Random pinning in a harmonic zigzag chain: the zero-point energy

Atoms of mass 1 on the infinite zigzag chain (short bonds join i to i + 1, and long bonds i to i + 2) have one displacement x each. A site has 2 short bonds and 2 long bonds. A bond costs ½K(x_i − x_j)², with K = 4 (short) and 1 (long), and each site has a tether 4x². Independently, with probability 2/3, each tether has its stiffness multiplied by 16.
Bound the quantum ground-state energy per atom, e, with ħ = 1.

Bounds and ranges, including those in percent, are rounded outwards (lower ends down, upper ends up). Gaps and other percentages come from the printed bounds.

Let ξ = 1 or 16 be the factor on a tether's stiffness, so that ξ_k = ⟨ξᵏ⟩ = 11, 171, 2731, 43691. With D the force-constant matrix in mass-weighted coordinates, e = ½ tr √D per atom. This is 2.089159 to 2.089160 if every ξ = 1, and 5.872344 to 5.872345 if every ξ = 16. It is jointly concave in the ξ's and, as a trace norm, jointly convex in their square roots. By Jensen's inequality, the uniform crystal with ξ = 11 gives e ≤ 4.948, and that with ξ = 9 = ⟨√ξ⟩² gives e ≥ 4.524. Raising one ξ lowers D^(−1/2), and with it the slope of e in any other, so e is also concave in the probability. Two pure domains thus give e ≥ 1/3 × 2.089159 + 2/3 × 5.872344 ≥ 4.611.

At most μ₀ = 1 mode per atom can have ω > 0. The moments μ_k = tr Dᵏ per atom are sums over closed walks on the atoms. Staying has the weight (10 + 8ξ)/m, and stepping along a bond −K/m. Using one tether j times brings a factor ξ_j:
μ₁ = 10 + 8ξ₁ = 98
μ₂ = 134 + 160ξ₁ + 64ξ₂ = 12838
μ₃ = 1924 + 3216ξ₁ + 1920ξ₂ + 512ξ₃ = 1763892
μ₄ = 28486 + 61568ξ₁ + 47104ξ₂ + 4352ξ₁² + 20480ξ₃ + 4096ξ₄ = 244176326

Now 2e sums ω over the modes, and μ_k sums ω²ᵏ. By Hölder's inequality, e ≤ ½√(μ₀μ₁) ≤ 4.9498 and e ≥ ½√(μ₁³/μ₂) ≥ 4.2811. Polynomials that are nonnegative for ω ≥ 0 and have no odd power beyond ω, summed over the modes, do better:
(ω − 4)²(ω − 12)²(ω² + 32ω + 304) = ω⁶ − 368ω⁴ + 60160ω² − 393216ω + 700416 ≥ 0, so 786432e ≤ 700416μ₀ + 60160μ₁ − 368μ₂ + μ₃, or e ≤ 4.6230.
ω(ω − 5)²(ω − 12)²(349ω³ + 11866ω² + 139141ω + 589560) = 349ω⁸ − 121562ω⁶ + 13913389ω⁴ − 701794800ω² + 2122416000ω ≥ 0, so 4244832000e ≥ 701794800μ₁ − 13913389μ₂ + 121562μ₃ − 349μ₄, or e ≥ 4.5609.

Such polynomials with n double roots need the moments up to μ_2n, and the best roots are Gauss nodes. The moments are exact, from an expansion in the fluctuations of ξ with the listed number of terms.
n | μ_2n/μ_(2n−1) | terms | e ≥ | e ≤ | gap/upper bound | seconds from n − 1 to n
2 | 138 | 18 | 4.584 | 4.620 | 0.78% | 0.003
3 | 139 | 50 | 4.6115 | 4.6177 | 0.13% | 0.003
4 | 139 | 126 | 4.61561 | 4.61656 | 0.021% | 0.004
5 | 139 | 297 | 4.616338 | 4.616529 | 0.0041% | 0.005
6 | 140 | 681 | 4.616477 | 4.616510 | 0.00071% | 0.007
7 | 140 | 1514 | 4.616503 | 4.616509 | 0.00013% | 0.01
In all, 4.616503 ≤ e ≤ 4.616509.

The random mixture lies 0.113% to 0.114% above two pure domains. At other probabilities, with n = 15:
probability | μ₁ | μ₂ | e ≥ | e ≤ | excess over domains
0.1 | 30 | 2230 | 2.469752 | 2.469753 | 0.092% to 0.093%
0.25 | 48 | 5038 | 3.039601 | 3.039602 | 0.153% to 0.154%
0.5 | 78 | 9718 | 3.986753 | 3.986754 | 0.150% to 0.151%
0.75 | 108 | 14398 | 4.930912 | 4.930913 | 0.088% to 0.089%
0.9 | 126 | 17206 | 5.496083 | 5.496084 | 0.037% to 0.038%